The dipole moment μ_z of SbP from density matrices under an energy cap

SbP has a bond of 2.20 Å, with z pointing from Sb to P. Ĥ is the Coulomb Hamiltonian of 10 electrons (28 more are frozen) in 8 orbitals: 7σ² 8σ² 9σ² 4π⁴ of Hartree–Fock (RHF) in def2-TZVP (whose core potential replaces a further 28 electrons, not counted in the labels), and the span of their 3 most occupied MP2 natural virtuals. Its rounded integrals define a finite-basis problem, not the continuum one. Energies are in mEh, with totals counted from E(RHF) = −579.994 Eh. The Fock levels are 7σ −818, 8σ −580, 9σ −365, 4π −327, 5π 46 and 10σ 285. Percentages are uncertified weights of vectors in excitations i → a of the RHF determinant (only the largest are listed).

ψ is the lowest of 328 ¹A₁ states (in C₂v), and A is the dipole moment μ_z, Σqz over all charges q, about the centre of nuclear charge (in D). Operators are projected on these states. Enclose ⟨A⟩ in ψ by semidefinite programs over the 352 elements of the one- and two-electron density matrices, given the electron number N, the spin S and an upper bound U on the energy. Bounds are rounded outwards. Widths are taken from the printed bounds; other table entries, intermediate steps and diagnostics use unrounded values.

The one-electron matrix of A has the rounded eigenvalues −11.26, −7.76 (×2), −5.62, −0.2, 1.98 (×2), 6.31, and the frozen electrons add 28.72. Filling the unrounded ones from either end with 5 pairs gives A₋ = −36.5 ≤ A ≤ A₊ = 37.7. Shell by shell, RHF gives 28.720 (frozen electrons) − 2×4.076 (7σ) − 2×1.951 (8σ) − 2×2.630 (9σ) − 4×3.279 (4π) ≈ −1.71. Every state has ⟨O†O⟩ ≥ 0 for O ~ aa (D), a†a† (Q) and a†a (G), and ⟨O†O + OO†⟩ ≥ 0 for aaa (T1) and a†aa (T2). For O ~ a†a that keep its spin and spatial symmetry, the eigenstate ψ also obeys 8 Brillouin equations ⟨[Ĥ, O]⟩ = 0 (B) and, being the lowest, stability, ⟨[O†, [Ĥ, O]]⟩ ≥ 0 (St). So ⟨A⟩ lies between the extremes of A over all density matrices that pass these tests and have ⟨Ĥ⟩ ≤ U; no gap is needed. With U = −90.56, from full CI, verified dual solutions give these intervals, whose widths are in units of 0.218, the distance from RHF's −1.709 to the uncertified true −1.491:
conditions | largest block | seconds | energy ≥ | ⟨A⟩ | width
D and occupations ≤ 2 | 16 | 0.24 | −3505 | [−36.1, 35.7] | 330
DQ | 16 | 0.28 | −518 | [−13.6, 11.6] | 120
DQG | 24 | 1.0 | −99.7 | [−3.9, 1.0] | 22
DQG + B | 24 | 1.1 | −99.7 | [−2.2, −0.7] | 6.9
DQG + T1 + T2 | 160 | 28 | −91.47 | [−2.3, −0.7] | 7.3
DQG + T1 + T2 + B | 160 | 24 | −91.47 | [−1.67, −1.29] | 1.7

B removes 69% of the DQG width. It cannot raise the energy bound, since the relaxed set is closed under orbital rotations. T1 and T2 take the distance from that bound to U from 9.14 to 0.91, for which a square-root law predicts a width of 4.9×√(0.91/9.14) ≈ 1.5; it is 1.6. Keeping occupations between 0 and 2, DQG + B gives [−2.3, −0.6] without D, [−3.1, 0.7] without Q and [−7.9, 7.4] without G.

On states of this N and S, with the squares O†O sorted by O's spin, the DQG certificates read, with rounded multipliers, A + 3.9 ⪰ 0.132(U − Ĥ) + squares, whose mean in ψ includes 73% from singlet G, 13% from singlet Q and 8.0% from triplet G; and 1.0 − A ⪰ 0.133(U − Ĥ) + squares, whose mean in ψ includes 73% from singlet G, 14% from singlet Q and 7.9% from triplet G. DQG's extreme one-electron density matrices (uncertified) differ most in:
element | of A | at the minimum | in ψ | at the maximum
4π–5π | 4.86 | −0.080 | 0.003 | 0.086
9σ–10σ | 4.93 | −0.070 | −0.001 | 0.067
7σ–10σ | 0.23 | 0.019 | 0.001 | −0.016
8σ–9σ | 6.26 | −0.007 | 0.0005 | 0.007
The minimum has |⟨[Ĥ, O]⟩| = 150 for the rotation of 9σ into 10σ, and a violated doublet T2 condition, led by a†(4π) a(4π) a(5π). The maximum has |⟨[Ĥ, O]⟩| = 140 for the rotation of 9σ into 10σ, and a violated doublet T2 condition, led by a†(4π) a(4π) a(5π).

Looser caps give these intervals, beside the extremes over genuine states under the same cap:
cap U | all ¹A₁ states (uncertified) | DQG | DQG + B | DQG + B + St
none | – | [−36.5, 37.7] | [−32.3, 34.6] | [−14.7, 15.7]
0 (RHF) | [−9.1, 6.2] | [−9.4, 6.6] | [−4.3, 1.9] | [−4.3, 1.9]
−81.1 (CISD) | [−3.9, 1.0] | [−4.9, 2.0] | [−2.5, −0.3] | [−2.5, −0.3]
−90.56 (full CI) | [−1.56, −1.42] | [−3.9, 1.0] | [−2.2, −0.7] | [−2.2, −0.7]

Under the RHF and CISD caps, DQG + B gives a narrower interval than perfect knowledge of which density matrices belong to states would. With no cap, B and St leave 41% of DQG's interval, and B alone 90%. The RHF value, −1.709, is first excluded by DQG + T1 + T2 + B, and that proves that correlation in this space raises ⟨A⟩ by 0.03 to 0.42 D. ⟨A⟩ is negative, as DQG + B is the first to prove, so that the P end is the negative one.